Building the Kantorovich potential of three electrons on 6 sites of a honeycomb lattice

A finite lattice model has three electrons, at most one per site. Along two unit vectors at 60°, the sites are A (3,0), B (1,1), C (2,1), D (2,2), E (0,3), F (1,3):

     A
  B C
     D
  E F

The Coulomb pair energy 60/r is rounded to w = 60, 35, 30, 23, 20 at squared distances r² = 1, 3, 4, 7, 9. The mean occupations are ρ = A 0.9, B 0.4, C 0.7, D 0.4, E 0.3, F 0.3. A plan is a mixture of configurations (lists of occupied sites) with these means, and V is the least mean repulsion of any plan. No quantum state with these occupations has less.

The pair energies are
   B  C  D  E  F
A 35 60 35 20 23
B    60 35 35 30
C       60 30 35
D          35 60
E             60

Given any potential u on the sites, call a configuration's repulsion minus its sum of u its net energy. If c is the lowest of the 20 net energies, averaging gives V ≥ c + Σ u_i ρ_i. Start from the Hartree potential Σ_{j≠i} w_ij ρ_j, rounded: u = A 83, B 107, C 122, D 116, E 85, F 99. The lowest are BCF, BDE, with c = 125 − 107 − 122 − 99 = −203, so V ≥ −203 + 304.5 = 101.5.

If every lowest configuration has at most k electrons in a set S, but ρ(S) > k, raising u on S by δ gains δ(ρ(S) − k), until a fuller configuration ties. Each step scans many sets for an S with a large gain. It lists the configurations that are lowest, then one that ties with them soonest and its present net energy. A site written twice counts double, and is raised by 2δ.
1. S = AC has ρ = 1.6 but gets at most 1 from BCF, BDE. ACF has 2 there, at 118 − 83 − 122 − 99 = −186, so δ = 17. Now u = (100, 107, 139, 116, 85, 99), c = −220, V ≥ 111.7.
2. S = ABCE has ρ = 2.3 but gets 2 from ACF, BCF. ACE has 3 there, at 110 − 100 − 139 − 85 = −214, so δ = 6. Now u = (106, 113, 145, 116, 91, 99), c = −232, V ≥ 113.5.
3. S = D has ρ = 0.4 but gets none from ACE, ACF, BCF. ABD has 1 there, at 105 − 106 − 113 − 116 = −230, so δ = 2. Now u = (106, 113, 145, 118, 91, 99), c = −232, V ≥ 114.3.
4. S = CD has ρ = 1.1 but gets 1 from ABD, ACE, ACF, BCF. CDE has 2 there, at 125 − 145 − 118 − 91 = −229, so δ = 3. Now u = (106, 113, 148, 121, 91, 99), c = −235, V ≥ 114.6.
5. S = ABCCD has ρ = 3.1 but gets 3 from ABD, ACE, ACF, BCF, CDE. BCD has 4 there, at 155 − 113 − 148 − 121 = −227, so δ = 8. Now u = (114, 121, 164, 129, 91, 99), c = −259, V ≥ 115.4.

The lowest configurations can now be mixed into ρ, and such a plan attains the bound:
probability | configuration | repulsion | sum of u
0.3 | ABD | 35 + 35 + 35 = 105 | 364
0.3 | ACE | 60 + 20 + 30 = 110 | 369
0.3 | ACF | 60 + 23 + 35 = 118 | 377
0.1 | BCD | 60 + 35 + 60 = 155 | 414
Hence V = 0.3·105 + 0.3·110 + 0.3·118 + 0.1·155 = 115.4, which is 36.66 below the mean field, Σ_{i<j} w_ij ρ_i ρ_j = 152.06. Relative to that 36.66, the gap was 38% initially, 10% after step 1, 3.0% after step 3 and 2.2% after step 4.